One electron on the bare nuclei of C₂H₅OP (SMILES C=C(O)P)

The 9 nuclei of C₂H₅OP are fixed by this idealized Z-matrix, in bohr and degrees:
C1
C2 C1 2.5
O3 C2 2.6 C1 120
P4 C2 3.45 C1 122 O3 180
H5 C1 2.05 C2 123 O3 180
H6 C1 2.05 C2 120 O3 0
H7 O3 1.85 C2 105 C1 −175
H8 P4 2.65 C2 98 C1 −110
H9 P4 2.65 C2 99 C1 −15
One nonrelativistic electron in ℝ³ has H = −½Δ − Σ Zᵢ/rᵢ in atomic units. We enclose the deepest levels of this ion, C₂H₅OP³⁹⁺.

Bounds are rounded outwards (lower ones down, upper ones up). Percentages come from the printed numbers.

Near a nucleus Z, the other 8 attract by Φ + U₁ + U₂ + …, where the multipole Uₗ has the angular mean square (Mₗrˡ)²/(2l+1), so M₁ is the field. Its 1s level should be near e = −Z²/2 − Φ. Distances are shown rounded, but all sums use them unrounded.
O3: Φ = 6/4.42 + 6/2.6 + 15/5.20 + 1/6.32 + 1/4.85 + 1/1.85 + 1/5.78 + 1/7.04 ≈ 7.768, so e ≈ −39.768. The fields, 0.89 from C2, 0.55 from P4, 0.31 from C1, 0.29 from H7 and 4 more, combine to M₁ = 1.67; M₂ = 0.423 and M₃ = 0.183.
P4: Φ = 6/5.22 + 6/3.45 + 8/5.20 + 1/5.58 + 1/7.12 + 1/4.87 + 2×1/2.65 ≈ 5.705, so e ≈ −118.205. The fields, 0.50 from C2, 0.30 from O3, 0.22 from C1, 0.14 from H8 and 4 more, combine to M₁ = 1.01; M₂ = 0.178 and M₃ = 0.067.

Cutting space into disjoint balls and their exterior, with Neumann conditions, lowers every level. For a nucleus alone in a ball of radius d, the slopes of hydrogen's regular s and p solutions at Zd give floors, in units of Z²: P (d = 1) has its first two levels above −0.501×225 and −0.126×225; O (d = 1) has its first two levels above −0.501×64 and −0.159×64; C (d = 0.7) has no level under −0.522×36; H (d = 0.6) has no level under −2.557. In P4's ball the others attract by at most Σ Z/(distance − 1) ≈ 6/4.22 + 6/2.45 + 8/4.20 + 1/4.58 + 1/6.12 + 1/3.87 + 2×1/1.65, which rounds up to 7.7. The exterior's potential is harmonic, so it is lowest on some ball's surface. For each ball, here are that attraction, the floors under its first two levels, and the floor under the potential on its surface.
ball | others | first | second | surface
C1 | 10.9 | −29.7 | – | −19.5
C2 | 14.5 | −33.3 | – | −23.1
O3 | 11.1 | −43.2 | −21.3 | −19.1
P4 | 7.7 | −120.5 | −36.1 | −22.7
H7 (the worst H) | 13.8 | −16.4 | – | −15.5
So at most 2 levels lie under ρ = −36.1, set by P4's second level, and the ground energy is at least −120.5, against −800 for the united atom. The balls tried give no ρ a full hartree above the 1s levels of C, so those aren't enclosed.

With that count, Temple's lower bound lies about σ²/(−36.1 − e) under the energy of a trial function with variance σ². A plain 1s has σ² ≈ M₁²/Z² + 9M₂²/2Z⁴ + 45M₃²/Z⁶. The factor 1 + Σ Uₗ(1/(lZ²) + r/((l+1)Z)), over l ≤ L, cancels those multipoles and gains about 9M₁²/4Z⁴ + 15M₂²/2Z⁶ + 525M₃²/8Z⁸.
O3: σ² ≈ 1.67²/64 + 0.423²/910 + 0.183²/5825 ≈ 0.044, and with every remainder bounded it is at most 0.044, costing 0.044/3.67 = 0.012. Polarizing gains 0.0015 + 5.1×10⁻⁶ + 1.3×10⁻⁷, and leaves σ² ≤ 0.00029, 2.7×10⁻⁵, 2.0×10⁻⁵ for L = 1, 2, 3.
P4: σ² ≈ 1.01²/225 + 0.178²/11250 + 0.067²/253125 ≈ 0.0045, and with every remainder bounded it is at most 0.0046, costing 0.0046/82.1 = 5.6×10⁻⁵. Polarizing gains 4.5×10⁻⁵ + 2.1×10⁻⁸ + 1.1×10⁻¹⁰, and leaves σ² ≤ 3.1×10⁻⁶, 3.5×10⁻⁸, 1.6×10⁻⁸ for L = 1, 2, 3.

Lehmann's method treats the 2 functions together: if (H−λ)(H−ρ) is negative on the span of m of them, m levels lie between λ and ρ. Terms between sites are bounded by Cauchy–Schwarz. This and Ritz's upper bounds take 0.2 s of interval arithmetic. The table has each level's enclosure without polarization, its widths before rounding as L grows, and the best enclosure.
level | near | L=0 | widths at L=1, 2, 3 | best | width/Φ
1 | P4 | [−118.204641, −118.204584] | 4×10⁻⁸, 4×10⁻¹⁰, 2×10⁻¹⁰ | [−118.204630116, −118.204630115] | 2×10⁻⁸%
2 | O3 | [−39.781, −39.768] | 8×10⁻⁵, 7×10⁻⁶, 5×10⁻⁶ | [−39.769837, −39.769832] | 6×10⁻⁵%

To more digits O3's e is in [−39.7682866, −39.7682865], so level 2 lies between 0.00154 and 0.00156 below it. The balls' −120.5 was 1.9% too low.